Power iteration with two-sided bounds for Rydberg atoms with blockade on two triangles that share a side

The bonds ⟨ij⟩ are 1–2, 1–3, 2–3, 2–4, 3–4. Each atom is 0 or 1 (excited, at energy δ), and bonded atoms are never both excited. Each allowed flip has amplitude −g. Enclose the lowest eigenvalue E₀ for
  (a) g = 3; δ = 2
  (b) g = 1; δ = 1 on sites 1, 4 and 4 elsewhere
  (c) g = 3 on sites 1, 4 and 1 elsewhere; δ = 2 on sites 1, 4 and 0 elsewhere

Bounds are rounded outwards (lower ones down, upper ones up). Percentages come from the rounded numbers as printed.

(a) No off-diagonal element is positive, so by Perron–Frobenius some ground state is nonnegative and has every symmetry. Up to the site permutations (1 4) and (2 3), the amplitudes (with their weights) are ψ₁ on 0000 (1), ψ₂ on 1000 (2), ψ₃ on 0100 (2), ψ₄ on 1001 (1). The weight w counts the configurations that share an amplitude. H is symmetric for the squared norm Σ wψ², and ⟨H⟩ = Σ wψ(Hψ)/Σ wψ². On the amplitudes, H acts as
  (Hψ)₁ = −6ψ₂ − 6ψ₃
  (Hψ)₂ = −3ψ₁ + 2ψ₂ − 3ψ₄
  (Hψ)₃ = −3ψ₁ + 2ψ₃
  (Hψ)₄ = −6ψ₂ + 4ψ₄

For any positive ψ, E₀ lies between the least and the greatest ratio Hψ/ψ (Collatz–Wielandt), taken entry by entry. A well-chosen constant minus H amplifies the ground state. Apply 8 − H repeatedly, removing common factors. Each row gives valid bounds, rounded outwards, with the first entry that sets each, and the best are kept:
ψ | Hψ | least ratio | greatest ratio
(1, 1, 1, 1) | (−12, −4, −1, −2) | −12.0000 (ψ₁) | −1.0000 (ψ₃)
(20, 12, 9, 10) | (−126, −66, −42, −32) | −6.3000 (ψ₁) | −3.2000 (ψ₄)
(143, 81, 57, 56) | (−828, −435, −315, −262) | −5.7903 (ψ₁) | −4.6785 (ψ₄)
The last ψ has ⟨H⟩ = (−118404 − 70470 − 35910 − 14672)/(20449 + 13122 + 6498 + 3136) ≤ −5.5423.

Hence −5.7903 ≤ E₀ ≤ −5.5423, a gap of 4.5% of the trial energy's depth below the best unsymmetrized configuration (at 0). Numerically (uncertified) E₀ ≈ −5.5557, so the lower bound has 95% of the slack.

(b) Now
  (Hψ)₁ = −2ψ₂ − 2ψ₃
  (Hψ)₂ = −ψ₁ + ψ₂ − ψ₄
  (Hψ)₃ = −ψ₁ + 4ψ₃
  (Hψ)₄ = −2ψ₂ + 2ψ₄

Apply 6 − H repeatedly:
ψ | Hψ | least ratio | greatest ratio
(1, 1, 1, 1) | (−4, −1, 3, 0) | −4.0000 (ψ₁) | 3.0000 (ψ₃)
(10, 7, 3, 6) | (−20, −9, 2, −2) | −2.0000 (ψ₁) | 0.6667 (ψ₃)
(80, 51, 16, 38) | (−134, −67, −16, −26) | −1.6750 (ψ₁) | −0.6842 (ψ₄)
(614, 373, 112, 254) | (−970, −495, −166, −238) | −1.5799 (ψ₁) | −0.9370 (ψ₄)
The last ψ has ⟨H⟩ = −1062486/744858 ≤ −1.4264.

Hence −1.5799 ≤ E₀ ≤ −1.4264, a gap of 11% of the trial energy's depth below the best unsymmetrized configuration (at 0). Numerically E₀ ≈ −1.4421, so the lower bound has 90% of the slack.

(c) Now
  (Hψ)₁ = −6ψ₂ − 2ψ₃
  (Hψ)₂ = −3ψ₁ + 2ψ₂ − 3ψ₄
  (Hψ)₃ = −ψ₁
  (Hψ)₄ = −6ψ₂ + 4ψ₄

Apply 5 − H repeatedly:
ψ | Hψ | least ratio | greatest ratio
(1, 1, 1, 1) | (−8, −4, −1, −2) | −8.0000 (ψ₁) | −1.0000 (ψ₃)
(13, 9, 6, 7) | (−66, −42, −13, −26) | −5.0770 (ψ₁) | −2.1666 (ψ₃)
(131, 87, 43, 61) | (−608, −402, −131, −278) | −4.6413 (ψ₁) | −3.0465 (ψ₃)
The last ψ has ⟨H⟩ = (−79648 − 69948 − 11266 − 16958)/(17161 + 15138 + 3698 + 3721) ≤ −4.4770.

Hence −4.6413 ≤ E₀ ≤ −4.4770, a gap of 3.7% of the trial energy's depth below the best unsymmetrized configuration (at 0). Numerically E₀ ≈ −4.5229, so the lower bound has 72% of the slack.